The transverse-field Ising model on a pair of butterflies sharing a body site, at Γ = 1.5

With Pauli matrices on 7 sites, H = C − Γ Σ Xᵢ and C = Σ J ZᵢZⱼ over 10 bonds:
J = −1 on 1–2, 1–4, 1–5, 2–3, 2–4, 2–5, 2–6, 2–7, 3–6, 3–7
Bound the lowest energy E₀.

Bounds are rounded outwards (lower ones down, upper ones up), and the values g(b) are rounded down before they are summed. Errors come from the printed bounds.

C is least, −10, in 2 configurations, such as all up. So −10 − 7×1.5 = −20.5 ≤ E₀ ≤ −10.5, the energy with every X = 1. Give each site half of its bonds' energy, of size at most ½Σ|J|. Xᵢ anticommutes with that, so E₀ ≥ −4×√(1.5² + 1²) − 2×√(1.5² + 1.5²) − √(1.5² + 3²) ≥ −14.808.

No off-diagonal element is positive, so E₀ ≥ min Hψ/ψ over configurations, for any ψ > 0 (Barta). Take ψ = r^(C/2) with r = 0.747. If flipping site i raises C by 2bᵢ, then Hψ/ψ = Σ g(bᵢ) with g(b) = −b/2 − 1.5×0.747ᵇ, which is at least −3.261 at b = 6, −2.468 at 4, −2.126 at 3, −1.838 at 2, −1.621 at 1, −1.5 at 0, −1.509 at −1, −1.689 at −2, −2.099 at −3, −2.818 at −4, −5.634 at −6. The worst configuration at each value of C:
C | configurations | down spins of the worst | Hψ/ψ
−10 | 2 | {} | g(6) + 2g(3) + 4g(2) ≥ −14.865
−6 | 8 | {4} | g(4) + g(3) + 3g(2) + g(1) + g(−2) ≥ −13.418
−4 | 16 | {1} | g(4) + g(3) + 2g(2) + 2g(0) + g(−3) ≥ −13.369
−2 | 12 | {4,5} | g(3) + 3g(2) + g(−1) + 2g(−2) ≥ −12.527
0 | 32 | {3,4} | 2g(2) + g(1) + 2g(0) + g(−2) + g(−3) ≥ −12.085
2 | 40 | {2} | 2g(1) + 4g(0) + g(−6) ≥ −14.876
4 | 16 | {1,2} | g(1) + 2g(0) + g(−1) + 2g(−2) + g(−4) ≥ −12.326
6 | 2 | {1,2,3} | 2g(−1) + 5g(−2) ≥ −11.463
So Barta's bound is E₀ ≥ −14.876.

The eigenvector certifies −13.26369 ≤ E₀ ≤ −13.26368. It has mean X ≈ 0.64, and weight ≈ 0.45 on the 2 minima of C. Optimized Barta and Rayleigh bounds, with sizes counted after symmetry, and errors from that upper end relative to the 2.76368 that it gains below −10.5:
  log ψ ∝ C (1 parameter): −14.863 (58%) and −13.097 (6.0%)
  a weight per bond (3 parameters): −14.217 (34%) and −13.123 (5.1%)
  + ZᵢZⱼ at distance 2 (7 parameters): −13.588 (12%) and −13.235 (1.0%)
  + any function of each bᵢ (12 parameters): −13.279 (0.55%) and −13.2634 (0.010%)
Minimizing ⟨H⟩ subject only to ⟨O†O⟩ ≥ 0 needs no enumeration. It gives −13.551 (10%; 24 moments) with O spanned by 1 and single Paulis, −13.551 (10%; 39 moments) with bond ZZ too and −13.279 (0.55%; 144 moments, 0.1 s) with all bond strings.

The two simple lower bounds at other fields, each retuned:
Γ | anticommutation ≥ | r | Barta ≥ | E₀ ≤
0.25 | −10.18 | 0.532 | −10.37 | −10.08
1 | −12.43 | 0.69 | −12.67 | −11.41
3 | −23.60 | 0.8453 | −23.30 | −22.06
10 | −70.87 | 0.95 | −70.61 | −70.26